Boundary terms in a cluster bound for the attractive Hubbard model on a two-dimensional net with 14-rings and four sites per cell at n = 3/4

Spin-½ electrons move on an infinite two-dimensional lattice with sites A, B, C and D in each cell. Each cell's bonds, with the far end's cell offset in brackets, are of four types:
  α: A–C, C–A(1,1)
  β: A–D
  γ: B–D
  δ: B–B(1,0)
Coordination numbers are 3 for A and B, and 2 for C and D.

  H = −Σ_bonds t T_ij + Σ_sites U d_i,

with T_ij = Σ_σ (c†_iσ c_jσ + h.c.), n_i = n_i↑ + n_i↓ and d_i = n_i↑ n_i↓. Here t = 1 and U = −3. There are n = 3/4 electrons per site, or 3 per cell, and e is the ground-state energy per site.

Take the clusters I = A00 B00 C00 D00 A11 and II = B00 A10 B10 D10 B20, with sites numbered 1 to 5 in that order. Sites are named by position, so B10 is site B of cell (1,0). Which equalities between the means of equivalent operators raise their lower bound on e most, starting from equal weights?

Bounds are rounded outwards (lower ones down, upper ones up). Gaps and percentages come from the printed numbers.

Averaging a ground state over the lattice's symmetries keeps its energy and gives equivalent terms equal means. So if a cluster operator h has the same total coefficient, for each type of term, as one cell of H − μ Σ n_i, then 4e − 3μ = ⟨h⟩, which is at least the lowest level λ of h over all sectors of particle number and Sᶻ. Each bound has its own best μ, and a cluster's means refer to a mixture of the lowest states of h with the right density. Cluster I has the bonds α 13 35, β 14, γ 24. Cluster II has the bonds β 24, γ 34, δ 13 35. Equal weights on all their symmetric copies give
  h on I = −(T_13 + T_35) − (2/3)(T_14 + T_24) − 1.2(d_1 + d_2 + d_5) − 3 d_3 − 2 d_4 − μ[0.4(n_1 + n_2 + n_5) + n_3 + (2/3) n_4],
  h on II = −(1/3)(T_24 + T_34) − 0.5(T_13 + T_35) − 0.6(d_1 + d_2 + d_3 + d_5) − d_4 − μ[0.2(n_1 + n_2 + n_3 + n_5) + (1/3) n_4],
and, adding the two λ, e ≥ −2.1752 at μ ≈ −2.21. The largest sector has 100 states. Some of the means that should agree are (uncertified)
  d_1 in I 0.215, d_5 in I 0.291, d_2 in II 0.355;
  d_2 in I 0.263, d_1 in II 0.075, d_3 in II 0.348;
  d_4 in I 0.272, d_4 in II 0.131;
  T_13 in I 1.093, T_35 in I 1.396;
  T_24 in I 1.368, T_34 in II 0.595;
  n_1 in I 0.756, n_5 in I 0.867, n_2 in II 0.866;
  n_2 in I 0.766, n_1 in II 0.414, n_3 in II 1.113;
  n_4 in I 0.843, n_4 in II 0.460.

Upper bounds come from trial states. Uncorrelated sites, filled at random so as to minimize just the on-site terms, have energy −1.125. A BCS state (on-site pair amplitudes up to 0.26) gives e ≤ −1.7971. Separate strips holding 14/15 of the bonds, in matrix-product states of bond dimension 120, give e ≤ −1.8018. A gap is the distance from a lower bound to −1.8018, relative to the energy −1.125 + 1.8018 = 0.6768 gained over the uncorrelated sites.

If operators F and G are equivalent in the lattice, a multiple of F − G may be added to h, and the best one forces ⟨F⟩ = ⟨G⟩. Below, operators are averaged over the permutations generated by (1 5) in II. We write Y_ij = Σ_σ (c†_iσ c_jσ + h.c.)(n_i,−σ − n_j,−σ)². For the five types of operator whose means disagree most, among simple ones on up to three orbitals, imposing just the most violated relation gives
  Y_24 in I − Y_34 in II, with mean 0.818: e ≥ −2.1560;
  T_24 in I − T_34 in II, with mean 0.773: e ≥ −2.1583;
  n_3 T_24 in II − n_2 T_14 in I, with mean 0.726: e ≥ −2.1658;
  n_3 in II − n_1 in II, with mean 0.699: e ≥ −2.1496;
  T_12 in I − T_23 in II, with mean 0.536: e ≥ −2.1666.
Each step below makes such trials and keeps the best, reoptimizing all coefficients. An arrow is a translation, and ~ another symmetry.
step | F | G | their sites | ⟨F⟩, ⟨G⟩ before | both after | lower bound | its rise as a share of the starting gap
1 | n_3 in II | n_1 in II | B10 → B00 | 1.113, 0.414 | 0.756 | −2.1496 | 6.9%
2 | Y_24 in I | Y_34 in II | B00 D00 → B10 D10 | 1.172, 0.288 | 0.526 | −2.1298 | 5.3%
3 | n_1 in II | n_2 in I | B00 → B00 | 0.780, 0.305 | 0.734 | −2.1181 | 3.1%
4 | n_3 n_4 in II | n_2 n_4 in I | B10 D10 → B00 D00 | 0.498, 0.131 | 0.249 | −2.1092 | 2.4%
5 | Y_35 in I | Y_13 in I | C00 A11 ~ A00 C00 | 1.131, 0.776 | 0.935 | −2.1054 | 1.0%
6 | Y_12 in I | Y_23 in II | A00 B00 → A10 B10 | 0.318, 0.142 | 0.223 | −2.1032 | 0.6%
7 | n_1 T_35 in I | n_5 T_13 in I | A00 C00 A11 ~ A11 A00 C00 | 0.942, 0.752 | 0.930 | −2.1019 | 0.3%
8 | n_1 n_4 in I | n_2 n_4 in II | A00 D00 → A10 D10 | 0.354, 0.193 | 0.304 | −2.1009 | 0.3%
9 | d_2 in I | d_3 in II | B00 → B10 | 0.314, 0.184 | 0.204 | −2.0798 | 5.7%
10 | n_3 d_2 in II | n_2 d_1 in I | B10 A10 → B00 A00 | 0.313, 0.177 | 0.201 | −2.0779 | 0.5%
11 | n_1 n_2 in I | n_2 n_3 in II | A00 B00 → A10 B10 | 0.658, 0.539 | 0.642 | −2.0733 | 1.2%
12 | Y_24 in II | Y_14 in I | A10 D10 → A00 D00 | 1.098, 0.845 | 0.876 | −2.0706 | 0.7%
13 | d_1 in II | d_3 in II | B00 → B10 | 0.271, 0.207 | 0.196 | −2.0623 | 2.2%
14 | d_5 T_13 in I | d_1 T_35 in I | A11 A00 C00 ~ A00 C00 A11 | 0.284, 0.236 | 0.264 | −2.0604 | 0.5%
15 | T_14 in I | T_24 in II | A00 D00 → A10 D10 | 1.210, 1.142 | 1.189 | −2.0589 | 0.4%

At step 9 the largest mismatch, 0.181 between Y_24 in II and Y_14 in I, would have gained 0.0005, against 0.0211 for the one kept. Steps 2, 4, 5, 6, 7, 8, 10, 11, 12 and 14 bring in operators that h did not contain. Rounded to three decimals, the final certificate, at μ = −2.096, adds to h
  1.223(n_3 in II − n_1 in II) + 0.324(Y_24 in I − Y_34 in II) + 0.599(n_1 in II − n_2 in I) + 0.185(n_3 n_4 in II − n_2 n_4 in I) + 0.049(Y_35 in I − Y_13 in I) + 0.159(Y_12 in I − Y_23 in II) + 0.22(n_1 T_35 in I − n_5 T_13 in I) + 0.067(n_1 n_4 in I − n_2 n_4 in II) + 0.982(d_2 in I − d_3 in II) + 0.347(n_3 d_2 in II − n_2 d_1 in I) + 0.16(n_1 n_2 in I − n_2 n_3 in II) + 0.215(Y_24 in II − Y_14 in I) + 0.888(d_1 in II − d_3 in II) + 0.34(d_5 T_13 in I − d_1 T_35 in I) + 0.158(T_14 in I − T_24 in II).
With 0, 1, 2, … electrons the lowest levels are about 0.00, −0.24, −1.149, −1.197, −1.197, −1.169, −1.196, −0.44, −0.16, 1.87, 2.68 on I; 0.00, −0.20, −0.751, −0.751, −0.750, −0.70, −0.714, −0.48, −0.33, 1.44, 2.09 on II. The proved minima give e ≥ [−1.1970 − 0.7509 − 2.096 × 3]/4 ≥ −2.0590. A separate certificate, not shown, has less rounded coefficients, and its own minima over all particle numbers give −2.0589.

Optimizing the weights of H's terms imposes 13 relations and gives −2.0578. Whole families, with S_i the spin at i, P_ij = c†_i↑ c†_i↓ c_j↓ c_j↑ + h.c., X_ij = Σ_σ (c†_iσ c_jσ + h.c.) n_i,−σ, S_ij = ½ c†_i σ c_j + h.c. (σ being the Pauli matrices) and R_kij = c†_k↑ c†_k↓ (c_i↓ c_j↑ + c_j↓ c_i↑) + h.c., add to that:
family | more relations | lower bound | share of that gap closed
+ n_k T_ij | 4 | −2.0551 | 1.1%
+ R_kij | 4 | −2.0554 | 0.9%
+ n_i n_j | 4 | −2.0556 | 0.9%
+ Y_ij | 4 | −2.0557 | 0.8%
+ X_ij | 10 | −2.0558 | 0.8%
+ d_k T_ij | 4 | −2.0559 | 0.7%
+ n_i d_j | 10 | −2.0560 | 0.7%
+ P_ij | 4 | −2.0563 | 0.6%
+ T_ij | 1 | −2.0563 | 0.6%
+ n_k S_i·S_j | 4 | −2.0567 | 0.4%
+ n_k n_i n_j | 1 | −2.0570 | 0.3%
+ d_k S_i·S_j | 4 | −2.0571 | 0.3%
+ S_i·S_j | 4 | −2.0572 | 0.2%
+ S_k·S_ij | 4 | −2.0573 | 0.2%
+ d_i d_j | 4 | −2.0574 | 0.2%
+ the families on up to two orbitals together | 41 | −2.0514 | 2.5%
+ the families on up to three orbitals together | 66 | −2.0513 | 2.5%
The first eight families' largest mismatches at the optimized weights are n_4 T_12 in I −0.025 against n_4 T_23 in II −0.154; R_214 in I 0.188 against R_324 in II 0.109; n_2 n_4 in II 0.382 against n_1 n_4 in I 0.329; Y_12 in I 0.274 against Y_23 in II 0.199; X_24 in II 0.629 against X_14 in I 0.577; d_4 T_12 in I −0.061 against d_4 T_23 in II −0.108; n_2 d_3 in II 0.178 against n_1 d_2 in I 0.157; P_12 in I 0.146 against P_23 in II 0.076.
The last row took 2 s from a warm start, and the 15 chosen relations reach 94% of its gain over their starting point.

The gap 0.2495 of the best bound splits among the terms of H by the difference of their uncertified means:
term | coefficient per site | mean in the bound | in the best trial state | part of the gap
d_i on A | −0.75 | 0.3137 | 0.4680 | −0.1157
d_i on B | −0.75 | 0.1836 | 0.2943 | −0.0830
d_i on C | −0.75 | 0.1848 | 0.0793 | 0.0791
d_i on D | −0.75 | 0.2108 | 0.1603 | 0.0379
T_ij on α bonds | −0.5 | 1.1877 | 0.7996 | 0.1941
T_ij on β bonds | −0.25 | 1.2242 | 1.1204 | 0.0260
T_ij on γ bonds | −0.25 | 0.9999 | 0.7984 | 0.0504
T_ij on δ bonds | −0.25 | 0.9266 | 0.6835 | 0.0608
These approximate parts add up to 0.2496.

Result: −2.0513 ≤ e ≤ −1.8018, a gap of 37%. The lower bound comes from adding the families on up to three orbitals together, by a separate certificate that is not shown.